Testing the largest local energy for a quadratic-plus-quartic potential in three dimensions

(a) A particle in three dimensions has H = −∇² + V with V = r⁴/4 + r²/4 (ħ²/2m = 1). E₀ is its lowest energy with angular momentum ℓ = 1. Writing ψ = rYf(r), with Y a spherical harmonic, makes f a radial function in 5 dimensions, with ∇²f = f″ + 4f′/r and weight r⁴. Let φ > 0 stand for f and have −φ′/φ = W, where W = 2r² − r/2. Prove or refute the claim E₀ ≤ sup Hφ/φ.
(b) E₀ is its lowest energy with angular momentum ℓ = 2. Writing ψ = r²Yf(r), with Y a spherical harmonic, makes f a radial function in 7 dimensions, with ∇²f = f″ + 6f′/r and weight r⁶. Let φ > 0 stand for f and have −φ′/φ = W, where W = 4r² − r. The rest is as in (a).
(c) E₀ is its lowest energy with angular momentum ℓ = 3. Writing ψ = r³Yf(r), with Y a spherical harmonic, makes f a radial function in 9 dimensions, with ∇²f = f″ + 8f′/r and weight r⁸. Let φ > 0 stand for f and have −φ′/φ = W, where W = 3r² − r. The rest is as in (a).

Bounds are rounded outwards (lower ones down, upper ones up). Gaps and percentages come from the rounded numbers as printed.

(a) The local energy is U = Hφ/φ = V + div W − W², where div W = W′ + 4W/r. Here
  div W = 12r − 5/2 and W² = 4r⁴ − 2r³ + r²/4
  U = −15r⁴/4 + 2r³ + 12r − 5/2
  127/16 − U = 15r⁴/4 − 2r³ − 12r + 167/16 = (15/4)(r² − 4r/15 − 5/6)² + (359/60)(r − 410/359)² + 21/718 ≥ 0
so sup U ≤ 127/16 < 7.938. As φ = e^(r²/4 − 2r³/3) decays, its energy is an average of U, and the claim is true.

The other half of Barta's inequality, E₀ ≥ inf U, holds for any other W too, and needs no decay. With W = br² + ar, U = (1/4 − b²)r⁴ − 2abr³ + (1/4 − a²)r² + 6br + 5a, and inf U is largest near a = 0.964 and b = 0.161. For W = r²/6 + 29r/30,
  div W = r + 29/6 and W² = r⁴/36 + 29r³/90 + 841r²/900
  U = 2r⁴/9 − 29r³/90 − 154r²/225 + r + 29/6
  U − 24/5 = 2r⁴/9 − 29r³/90 − 154r²/225 + r + 1/30 = r(r − 13/8)²(2r/9 + 2/5) + (23/800)(r − 45/46)² + 257/44160 ≥ 0
so E₀ ≥ 24/5 = 4.8.

Upper bound. The state f = e^(−ar²/2) has ⟨rⁿ⁺²⟩/⟨rⁿ⟩ = (n + 5)/(2a), and kinetic energy 5a/2. So ⟨H⟩ = 5a/2 + 35/(16a²) + 5/(8a), which has a minimum near a = 1.27, and a = 4/3 gives E₀ ≤ 10/3 + 315/256 + 15/32 = 3865/768 < 5.033.

So 4.800 ≤ E₀ ≤ 5.033, a gap of 4.7% of the height above the bottom of the well. Numerically (uncertified) E₀ ≈ 4.9914. On the same scale the lower bound misses it by 3.8%, and the upper bounds 7.938 and 5.033 by 59% and 0.83%.

(b) The local energy is U = Hφ/φ = V + div W − W², where div W = W′ + 6W/r. Here
  div W = 32r − 7 and W² = 16r⁴ − 8r³ + r²
  U = −63r⁴/4 + 8r³ − 3r²/4 + 32r − 7
  101/6 − U = 63r⁴/4 − 8r³ + 3r²/4 − 32r + 143/6 = (63/4)(r² − 16r/63 − 2/3)² + (5225/252)(r − 4704/5225)² + 877/31350 ≥ 0
so sup U ≤ 101/6 < 16.834. As φ = e^(r²/2 − 4r³/3) decays, its energy is an average of U, and the claim is true.

With W = br² + a, U = (1/4 − b²)r⁴ + (1/4 − 2ab)r² + 8br − a² + 6a/r, and inf U is largest near a = 0.844 and b = 0.496. For W = 49r²/100 + 17/20,
  div W = 98r/25 + 51/(10r) and W² = 2401r⁴/10000 + 833r²/1000 + 289/400
  U = 99r⁴/10000 − 583r²/1000 + 98r/25 − 289/400 + 51/(10r)
  r(U − 729/100) = 99r⁵/10000 − 583r³/1000 + 98r²/25 − 641r/80 + 51/10 = (r − 3/2)²[(r − 4)²(99r/10000 + 1089/10000) + 1573r/8000 + 1749/4000] + (1/8)(r − 5/4)² + 11r/32000 + 19/40000 ≥ 0
so E₀ ≥ 729/100 = 7.29.

Upper bound. The state f = e^(−ar²/2) has ⟨rⁿ⁺²⟩/⟨rⁿ⟩ = (n + 7)/(2a), and kinetic energy 7a/2. So ⟨H⟩ = 7a/2 + 63/(16a²) + 7/(8a), which has a minimum near a = 1.37, and a = 3/2 gives E₀ ≤ 21/4 + 7/4 + 7/12 = 91/12 < 7.584.

So 7.290 ≤ E₀ ≤ 7.584, a gap of 3.9% of the height above the bottom of the well. Numerically (uncertified) E₀ ≈ 7.4918. On the same scale the lower bound misses it by 2.7%, and the upper bounds 16.834 and 7.584 by 125% and 1.2%.

(c) The local energy is U = Hφ/φ = V + div W − W², where div W = W′ + 8W/r. Here
  div W = 30r − 9 and W² = 9r⁴ − 6r³ + r²
  U = −35r⁴/4 + 6r³ − 3r²/4 + 30r − 9
  367/20 − U = 35r⁴/4 − 6r³ + 3r²/4 − 30r + 547/20 = (35/4)(r² − 12r/35 − 9/10)² + (1083/70)(r − 413/361)² + 373/28880 ≥ 0
so sup U ≤ 367/20 = 18.35. As φ = e^(r²/2 − r³) decays, its energy is an average of U, and the claim is true.

With W = br² + a, U = (1/4 − b²)r⁴ + (1/4 − 2ab)r² + 10br − a² + 8a/r, and inf U is largest near a = 0.951 and b = 0.496. For W = 49r²/100 + 19/20,
  div W = 49r/10 + 38/(5r) and W² = 2401r⁴/10000 + 931r²/1000 + 361/400
  U = 99r⁴/10000 − 681r²/1000 + 49r/10 − 361/400 + 38/(5r)
  r(U − 10) = 99r⁵/10000 − 681r³/1000 + 49r²/10 − 4361r/400 + 38/5 = (r − 5/3)²[(r − 4)²(99r/10000 + 561/5000) + 1407r/10000 + 3489/5000] + (961/3000)(r − 45/31)² ≥ 0
so E₀ ≥ 10.

Upper bound. The state f = e^(−ar²/2) has ⟨rⁿ⁺²⟩/⟨rⁿ⟩ = (n + 9)/(2a), and kinetic energy 9a/2. So ⟨H⟩ = 9a/2 + 99/(16a²) + 9/(8a), which has a minimum near a = 1.46, and a = 3/2 gives E₀ ≤ 27/4 + 11/4 + 3/4 = 41/4 = 10.25.

So 10.000 ≤ E₀ ≤ 10.250, a gap of 2.5% of the height above the bottom of the well. Numerically (uncertified) E₀ ≈ 10.1970. On the same scale the lower bound misses it by 1.9%, and the upper bounds 18.350 and 10.250 by 80% and 0.52%.